The order of the levels of the cut-off Coulomb potential

In the continuum in three dimensions, H = −½∇² + V(r) in atomic units, with V(r) = −1/(r + 20). A level's label starts with its number of radial nodes plus ℓ + 1. In what order do the lowest levels come, and how short a proof does each step have?

Bounds are rounded outwards (lower ones down, upper ones up), and each staircase's heights away from the curve that it bounds, sometimes with an extra margin. Gaps between levels come from the printed numbers.

At a fixed energy ε, w = √r times the radial function obeys w″ = Qw in the variable ln r, with Q = (ℓ + ½)² + 2r²(V − ε). By Sturm's theorem its zeros count the sector's levels below ε, and raising Q can only remove zeros. So a staircase above Q can prove that one level is below ε, and a staircase below Q that the next is above. The table lists consecutive levels from a validated integration, with the running number of states, not counting spin. It then gives the gap to the next level, between the middles of their intervals and relative to the lower one's binding energy, a separating ε, and the fewest steps found for the two staircases, with at most 60 each and round radii.

level | E between | states | gap | ε | steps
1s | −0.02567 and −0.02566 | 1 | 27% | −0.021 | 5 + 3
2p | −0.01885 and −0.01884 | 4 | 14% | −0.018 | 14 + 9
2s | −0.01619 and −0.01618 | 5 | 11% | −0.0149 | 15 + 10
3d | −0.01439 and −0.01438 | 10 | 10% | −0.0136 | 10 + 16
3p | −0.01290 and −0.01289 | 13 | 12% | −0.0121 | 17 + 24
3s | −0.011382 and −0.011381 | 14 | 0.90% | – | none found
4f | −0.011279 and −0.011278 | 21 | 7.9% | −0.011 | 18 + 13
4d | −0.010387 and −0.010386 | 26 | 8.9% | −0.0099 | 19 + 27
4p | −0.009461 and −0.009460 | 29 | – | – | –

Two of these pairs of staircases are written out below. On a step of height ±k², let a be k times its length in ln r. Then y = w′/w becomes k(y + k tanh a)/(k + y tanh a) for +k², and k(y − k tan a)/(k + y tan a) for −k². A finite first step starts w at y = k, and the last step adds a zero if it's entered with y < −k. A wall is an infinitely high step, which starts w at zero or ends the count. Each row gives the radius where a step ends, its height (proved in interval arithmetic), a, the new y and the zeros so far. The proof itself uses unrounded a and y.

For 2p < −0.018, Q = 2.25 + 0.036r² − 2r²/(20 + r), and a staircase above Q must give at least one zero:
r | height | a | y | zeros
5.2 | 2.26 | – | 1.503 | 0
7.3 | 1.08 | 0.3525 | 1.245 | 0
9.2 | 0.27 | 0.1202 | 1.016 | 0
11 | −0.5 | 0.1264 | 0.7833 | 0
13 | −1.2 | 0.1830 | 0.5127 | 0
15 | −1.9 | 0.1973 | 0.2208 | 0
17.5 | −2.5 | 0.2437 | −0.1666 | 0
25 | −3.02 | 0.6198 | −1.510 | 0
28.5 | −2 | 0.1853 | −2.219 | 0
32 | −0.27 | 0.06019 | −3.031 | 0
37 | 3.5 | 0.2716 | −4.443 | 0
44 | 11.45 | 0.5863 | −8.643 | 0
63 | 49.5 | 2.525 | 7.973 | 1
∞ | wall | – | – | 1

For 2s > −0.018, Q = 0.25 + 0.036r² − 2r²/(20 + r), and a staircase below Q must give at most one zero:
r | height | a | y | zeros
1.5 | 0.12 | – | 0.3464 | 0
3 | −0.21 | 0.3176 | 0.1568 | 0
4.6 | −0.71 | 0.3602 | −0.1500 | 0
6.6 | −1.46 | 0.4362 | −0.7571 | 0
9.6 | −2.66 | 0.6111 | −2.815 | 0
31 | −5.39 | 2.721 | −1.153 | 1
37 | −2.85 | 0.2987 | −2.119 | 1
45 | 1.49 | 0.2389 | −3.091 | 1
∞ | 10.84 | – | k ≈ 3.292 | 1

For 2s < −0.0149, Q = 0.25 + 0.0298r² − 2r²/(20 + r), and a staircase above Q must give at least two zeros:
r | height | a | y | zeros
2.2 | 0.26 | – | 0.5099 | 0
3.6 | −0.04 | 0.09850 | 0.3915 | 0
4.7 | −0.46 | 0.1808 | 0.2420 | 0
5.9 | −0.88 | 0.2133 | 0.03672 | 0
7.3 | −1.4 | 0.2519 | −0.2657 | 0
9 | −2.06 | 0.3005 | −0.7537 | 0
11 | −2.92 | 0.3429 | −1.619 | 0
21 | −3.95 | 1.285 | 4.730 | 1
34 | −8.11 | 1.372 | −1.018 | 1
38 | −6.51 | 0.2838 | −1.994 | 1
43 | −3.34 | 0.2259 | −3.223 | 1
48 | 1.15 | 0.1180 | −4.786 | 1
56 | 11.18 | 0.5154 | −9.961 | 1
79 | 60.16 | 2.669 | 8.380 | 2
∞ | wall | – | – | 2

For 3d > −0.0149, Q = 6.25 + 0.0298r² − 2r²/(20 + r), and a staircase below Q must give no zeros:
r | height | a | y | zeros
10 | 2.56 | – | 1.600 | 0
13.5 | 0.8 | 0.2684 | 1.249 | 0
16.5 | −0.56 | 0.1502 | 0.9067 | 0
19 | −1.51 | 0.1734 | 0.6124 | 0
22 | −2.38 | 0.2262 | 0.2358 | 0
36 | −3.06 | 0.8615 | −1.558 | 0
41 | −1.42 | 0.1550 | −2.191 | 0
47 | 1.22 | 0.1509 | −2.882 | 0
57 | 6.13 | 0.4776 | −3.690 | 0
∞ | 18.68 | – | k ≈ 4.322 | 0